Quantum energy of scalar vibrations on a three-dimensional net with coordination 5 and 9 at T = 1/8

The infinite net has sites A and B in each cell (r₁,r₂,r₃). The bonds are A–A(0,0,1), A–B, A–B(−1,0,0), A–B(0,0,−1), B–B(0,1,0), B–B(0,0,1), B–B(0,1,−1) and their translates, where a bare letter means cell 0. Each site has one displacement u, with mass 1 on A and 2 on B. Bonds have energy ½κ(u − u′)², with κ = 1 on every bond. With ħ and Boltzmann's constant 1, bound W, the excess of the quantum over the classical mean energy per mode.

Bounds are rounded outwards (lower ones down, upper ones up), and the gaps between them come from the printed numbers.

W is the mean of g = T(y coth y − 1), y = 4√x, over the eigenvalues x = ω² of D, the matrix of force constants with each row divided by the mass of its site. As a sum of 2Tx/(x + ν²) over Matsubara frequencies ν, g(x) has derivatives of alternating sign. The absolute entries of D map the site weights (4, 3) to (37, 57/2), at most 19/2 times as much, so x ≤ 19/2.

Site A has three springs to mass 2 and two springs to mass 1, so Dᵢᵢ = 5 and (D²)ᵢᵢ = 5² + 3×1/2 + 2×1 = 57/2.
Site B has six springs to mass 2 and three springs to mass 1, so Dᵢᵢ = 9/2 and (D²)ᵢᵢ = (9/2)² + 6×1/4 + 3×1/2 = 93/4.

For k = 0, 1, …, the moments mₖ = ⟨xᵏ⟩ begin 1, 19/4, 207/8, 2425/16, 29743/32, 376729/64, 4887417/128, 64588935/256. The means of (19/2 − x)xᵏ begin 19/4, 77/4, 377/4, 4083/8, 47097/16, 1135217/64.

A Gauss, Radau or Lobatto rule replaces the spectrum by a few weighted nodes with the same moments up to order K, fixing none, one or both ends of x's range as nodes. The others are the roots of a polynomial that is orthogonal under the weight which vanishes at those ends. The rule integrates a Hermite interpolant of g, whose remainder has one sign, so rules with a node at 0 give lower bounds and the others upper bounds.
K = 1: Lobatto gives (1/2) g(0) + (1/2) g(19/2), so W ≥ 0.708.
   Gauss gives g(19/4), so W ≤ 0.965.
K = 2: Radau gives (53/414) g(0) + (361/414) g(207/38), so W ≥ 0.908.
   Radau gives (361/414) g(77/19) + (53/414) g(19/2) ≈ 0.769 + 0.181, so W ≤ 0.950.
K = 3: Lobatto gives (617/7163) g(0) + 0.8540 g(377/77) + 0.05987 g(19/2) ≈ 0 + 0.8381 + 0.0848, so W ≥ 0.922.
   Gauss, from the roots of 106x² − 917x + 1613, gives 0.3864 g(2.457) + 0.6136 g(6.194) ≈ 0.255 + 0.687, so W ≤ 0.942.
K = 4: Radau, from the roots of 3226x² − 31571x + 69044, gives 0.03700 g(0) + 0.4696 g(3.299) + 0.49337 g(6.4873) ≈ 0 + 0.3678 + 0.5666, so W ≥ 0.9344.
   Radau, from the roots of 2468x² − 19519x + 30133, gives 0.304042 g(2.10295) + 0.6770 g(5.806) + 0.01894 g(19/2) ≈ 0.1825 + 0.7310 + 0.0268, so W ≤ 0.9403.
K = 5: Lobatto, from the roots of 60266x² − 547887x + 1084680, gives 0.02770 g(0) + 0.39386 g(2.9134) + 0.56968 g(6.1778) + 0.008758 g(19/2) ≈ 0 + 0.28690 + 0.63676 + 0.01240, so W ≥ 0.9360.
   Gauss, from the roots of 10218x³ − 128839x² + 468194x − 438878, gives 0.16151 g(1.4483) + 0.486134 g(4.3622) + 0.352351 g(6.7986) ≈ 0.07701 + 0.44690 + 0.41532, so W ≤ 0.9393.
K = 6: Radau, from the roots of 7022048x³ − 96843746x² + 403006391x − 479301956, gives 0.01372 g(0) + 0.22102 g(2.0461) + 0.475051 g(4.81044) + 0.2902 g(6.935) ≈ 0 + 0.13045 + 0.46158 + 0.34584, so W ≥ 0.9378.
   Radau, from the roots of 9135224x³ − 108834496x² + 368345669x − 314819543, gives 0.1348 g(1.299) + 0.44251 g(4.029) + 0.41997 g(6.586) + 0.0027520 g(19/2) ≈ 0.0600 + 0.3888 + 0.4864 + 0.0039, so W ≤ 0.9391.

Gaps are relative to the last row's midpoint, W ≈ 0.939, and some odd K are skipped.
K | W ≥ | W ≤ | gap/W
6 | 0.9378 | 0.9391 | 0.14%
7 | 0.93811 | 0.93881 | 0.075%
8 | 0.93844 | 0.93876 | 0.034%
10 | 0.938584 | 0.938676 | 0.0098%
12 | 0.938622 | 0.938650 | 0.0030%
14 | 0.9386333 | 0.9386417 | 0.00089%
16 | 0.9386365 | 0.9386392 | 0.00029%
These rules and 16 exact moments took 0.1 s. The Wigner–Kirkwood series begins 19/6 − 92/5 + 31040/189 − 1087744/675 ≈ −1462, with growing terms. At K = 8, knowing only x ≤ 19 gives W ≤ 0.93879, and having no ceiling W ≤ 0.93881, which multiply the gap by 1.1 and 1.2.

Taking diagonal elements on A alone, with moments 1, 5, 57/2, 697/4, 8891/8, 116597/16, …, bounds its kinetic energy per coordinate: 0.5464823 ≤ ⟨p²/2m⟩ ≤ 0.5464834, where classically it is 1/16.